Six s and d bosons between the U(5), O(6) and SU(3) limits: the lowest L = 0 level

In the interacting boson model of a nucleus, six bosons occupy one s and five d states. With n_d the number of d bosons, d̃_m = (−1)^m d_(−m) and T_k = [d† × d̃] coupled to rank k,
H = 30 n_d − Q·Q − 2 T₃·T₃, Q = d†s + s†d̃ − 0.6 (√7/2) T₂,
in units of the quadrupole strength. Bound E, the lowest energy with angular momentum L = 0.

After allowing for any numerical error, bounds are rounded outwards (lower ones down, upper ones up), and gaps come from the printed numbers. In the pair matrices, diagonal elements are rounded down, and the others away from zero.

Q = 0.4 Q′ + 0.6 Q″ mixes generators of O(6) and SU(3), so Q·Q = 0.4 Q′·Q′ + 0.6 Q″·Q″ − 0.42 T₂·T₂. In the labels σ of O(6) and τ of O(5), Q′·Q′ = σ(σ + 4) − τ(τ + 3), while Q″·Q″ = C/2 − 3L(L + 1)/8 with the SU(3) Casimir C = λ² + μ² + λμ + 3λ + 3μ, and T₂·T₂ = [4n_d(n_d + 5) − 4τ(τ + 3) + L(L + 1)]/14. Also T₃·T₃ = τ(τ + 3)/2 − L(L + 1)/10. So at L = 0, H = f − 0.4 σ(σ + 4) − 0.3 C, with f = 30.6 n_d + 0.12 n_d² − 0.72 τ(τ + 3), and E is at least the sum of the parts' minima. This L allows τ = 0, 3, 6 with n_d = τ, τ + 2, …, and f is least at n_d = 0, τ = 0. With σ ≤ 6 and C ≤ 12·15 (at λ = 12, μ = 0), E ≥ 0 − 24 − 54 ≥ −78.00. The first two parts both conserve τ, and together are tridiagonal in n_d, since σ(σ + 4) = 6·10 − P†P with P = d̃·d̃ − s². At τ = 0 the diagonal is (−12, 46.48, 112.32, 185.52) and the off-diagonal −0.4·(√300, √336, √108), with no eigenvalue below −12.82. Next, τ = 3 has none below 58.01 and τ = 6 none below 125.04. So E ≥ −12.82 − 54 ≥ −66.82.

H is also a sum over 15 pairs, once one-body terms are shared among 5 partners. On the pair states (s², d²) of spin 0, (sd, d²) of spin 2 and d² of spin 4, the pair Hamiltonian, rounded so that its lowest eigenvalues can only fall, is [−2, −4.4722; −4.4722, 14.568], [2.114, 2.245; 2.245, 7.298] and 9.468, with lowest eigenvalues ≥ −3.1301, 1.2769 and 9.468. So E ≥ 15·(−3.1301) ≥ −46.96. Fixing ⟨L·L⟩ = 0 gives −40.53. That optimum is no state, since its unrounded moments give ⟨T₃·T₃⟩ ≈ −0.54.

Squares of one-body operators can't be negative, so they can be subtracted from H first, as can any multiple of L·L, which vanishes in this sector. The best choice, rounded, is O₁†·O₁ + 1.0336 L·L, with O₁ = −0.301 d†s + 1.549 s†d̃ + 0.311 (√7/2) T₂. The pair matrices become [−2.1813, −2.3871; −2.3871, 23.1245], [−2.2207, 1.5189; 1.5189, 10.064] and −2.4057, with lowest eigenvalues ≥ −2.4046, −2.4058 and −2.4057. So E ≥ 15·(−2.4058) ≥ −36.09. Unrounded, the bound is −36.07. Reoptimized, it falls to −38.39 without the squares of rank 2, while any other one kind can be left out to these digits.

The lowest L = 0 states of the three symmetry limits, and diagonalization (48 states), give upper bounds. The relaxations' moments are uncertified.
source | bound on E | ⟨n_d⟩ | ⟨n_d²⟩ | ⟨Q·Q⟩ | ⟨T₃·T₃⟩
U(5) vibrator | ≤ −29.99 | 0 | 0 | 30.00 | 0
O(6) γ-soft rotor | ≤ 1.21 | 2.14 | 6.43 | 63.09 | 0.00
SU(3) rotor | ≤ 32.33 | 3.64 | 14.81 | 70.30 | 3.23
diagonalization | ≤ −35.95 | 0.23 | 0.50 | 42.86 | 0.03
with squares (50 ms) | ≥ −36.07 | 0.24 | 0.53 | 43.34 | 0.03
pairs and L·L (30 ms) | ≥ −40.53 | 0.27 | 1.63 | 49.75 | −0.54
So −36.07 ≤ E ≤ −35.95, with the lower bound from the unrounded squares, which aren't printed. Relative to the quadrupole energy 42.86, the gaps are 98% for the separate Casimirs, 72% for the tridiagonal bound, 11% for pairs with ⟨L·L⟩ fixed and 0.28% with squares.

Two lower bounds and the upper bound, for even L up to 8:
L | tridiagonal | with squares | E ≤
0 | −66.82 | −36.07 | −35.95
2 | −40.15 | −29.81 | −15.94
4 | −10.15 | −15.06 | 7.84
6 | 23.12 | 8.86 | 35.56
8 | 59.60 | 43.72 | 67.19
E(2) − E(0) lies between 6.14 and 20.13, and the ratio [E(4) − E(0)]/[E(2) − E(0)] between 1.28 and 7.14.